The band edge of a layered potential

(a) A particle on the line has H = −d²/dx² + V (ħ²/2m = 1). V is periodic, and each period has layers of widths w = (1/2, 1/2, 1/2, 1) and heights h = (0, 4, 0, 16). Enclose the bottom E₀ of the spectrum.
(b) As in (a), with h = (0, 4, 1, 16).
(c) As in (a), with h = (0, 4, 8, 16).

Bounds are rounded outwards (lower ones down, upper ones up), the free gap is rounded down, and the rank-one test's sum is rounded up. Percentages come from the rounded numbers as printed.

(a) The bottom belongs to a periodic function, and H ≥ V + W′ − W² for any W. The mean of V is μ = (2 + 16)/(5/2) = 36/5, an upper bound. With W′ = μ − V, W passes the interfaces at 0, 18/5, 26/5, 44/5, 0 plus a constant, so centring it gives E₀ ≥ 36/5 − (22/5)² = −304/25 = −12.16, no better than min V.

On one period −d²/dx² ≥ Δ(1 − |1⟩⟨1|), with Δ ≤ 4π²/(Σw)², the free gap, and |1⟩ the normalized constant. By Cauchy–Schwarz, H ≥ E if E < Δ and Σw/(h + Δ − E) ≤ Σw/Δ. Here 16π²/25 > 25/4 = Δ, and E = 5/2 passes the rank-one test: 2/15 + 2/31 + 2/15 + 4/79 ≤ 0.382 ≤ 2/5. So E₀ ≥ 5/2 = 2.5.

For an upper bound let g be periodic with mean zero and g″ = V − μ, so that ∫Vg = −∫g′². At depth t in each layer, the first-order correction is
  g = −3/10 + 22t/5 − 18t²/5: ∫g′² = 98/25, ∫g² = 593/3000
  g = 1 + 4t/5 − 8t²/5: ∫g′² = 8/75, ∫g² = 427/750
  g = 1 − 4t/5 − 18t²/5: ∫g′² = 98/25, ∫g² = 593/3000
  g = −3/10 − 22t/5 + 22t²/5: ∫g′² = 484/75, ∫g² = 1763/1500
In all ∫g′² = 72/5, ∫g² = 107/50 and ∫(V − μ)g² = 2128/375. So 1 + (1/2)g gives E₀ ≤ 36/5 + (−54/5 + 532/375)/(5/2 + 107/200) = 37412/9105 < 4.11.

So 2.50 ≤ E₀ ≤ 4.11, a gap of 51% of the depth below V's mean (3.14). Numerically (uncertified) E₀ ≈ 4.060. On the same scale the lower bounds −12.16 and 2.50 miss it by 517% and 50%, and the upper bounds 7.20 and 4.11 by 100% and 1.6%.

(b) The mean of V is μ = (2 + 1/2 + 16)/(5/2) = 37/5, an upper bound. With W′ = μ − V, W passes the interfaces at 0, 37/10, 27/5, 43/5, 0 plus a constant, so centring it gives E₀ ≥ 37/5 − (43/10)² = −1109/100 = −11.09, no better than min V.

Here 16π²/25 > 25/4 = Δ, and E = 3 passes the rank-one test: 2/13 + 2/29 + 2/17 + 4/77 ≤ 0.3925 ≤ 2/5. So E₀ ≥ 3.

At depth t in each layer, the first-order correction is
  g = −1/4 + 22t/5 − 37t²/10: ∫g′² = 2293/600, ∫g² = 3469/16000
  g = 41/40 + 7t/10 − 17t²/10: ∫g′² = 79/600, ∫g² = 26917/48000
  g = 19/20 − t − 16t²/5: ∫g′² = 571/150, ∫g² = 1993/12000
  g = −7/20 − 21t/5 + 43t²/10: ∫g′² = 463/75, ∫g² = 6823/6000
In all ∫g′² = 209/15, ∫g² = 2497/1200 and ∫(V − μ)g² = 15617/3000. So 1 + (1/2)g gives E₀ ≤ 37/5 + (−209/20 + 15617/12000)/(5/2 + 2497/4800) < 4.371.

So 3.000 ≤ E₀ ≤ 4.371, a gap of 45% of the depth below V's mean (3.08). Numerically (uncertified) E₀ ≈ 4.3152. On the same scale the lower bounds −11.090 and 3.000 miss it by 500% and 43%, and the upper bounds 7.400 and 4.371 by 100% and 1.8%.

(c) The mean of V is μ = (2 + 4 + 16)/(5/2) = 44/5, an upper bound. With W′ = μ − V, W passes the interfaces at 0, 22/5, 34/5, 36/5, 0 plus a constant, so centring it gives E₀ ≥ 44/5 − (18/5)² = −104/25 = −4.16, no better than min V.

Here 16π²/25 > 25/4 = Δ, and E = 11/3 passes the rank-one test: 6/31 + 6/79 + 6/127 + 12/223 ≤ 0.371 ≤ 2/5. So E₀ ≥ 11/3 > 3.66.

At depth t in each layer, the first-order correction is
  g = 1/10 + 22t/5 − 22t²/5: ∫g′² = 242/75, ∫g² = 401/1000
  g = 6/5 − 12t²/5: ∫g′² = 24/25, ∫g² = 129/250
  g = 3/5 − 12t/5 − 2t²/5: ∫g′² = 254/75, ∫g² = 71/1000
  g = −7/10 − 14t/5 + 18t²/5: ∫g′² = 124/25, ∫g² = 1403/1500
In all ∫g′² = 188/15, ∫g² = 577/300 and ∫(V − μ)g² = 84/125. So 1 + (2/3)g gives E₀ ≤ 44/5 + (−1504/135 + 112/375)/(5/2 + 577/675) < 5.57.

So 3.66 ≤ E₀ ≤ 5.57, a gap of 55% of the depth below V's mean (3.45). Numerically (uncertified) E₀ ≈ 5.354. On the same scale the lower bounds −4.16 and 3.66 miss it by 276% and 49%, and the upper bounds 8.80 and 5.57 by 100% and 6.3%.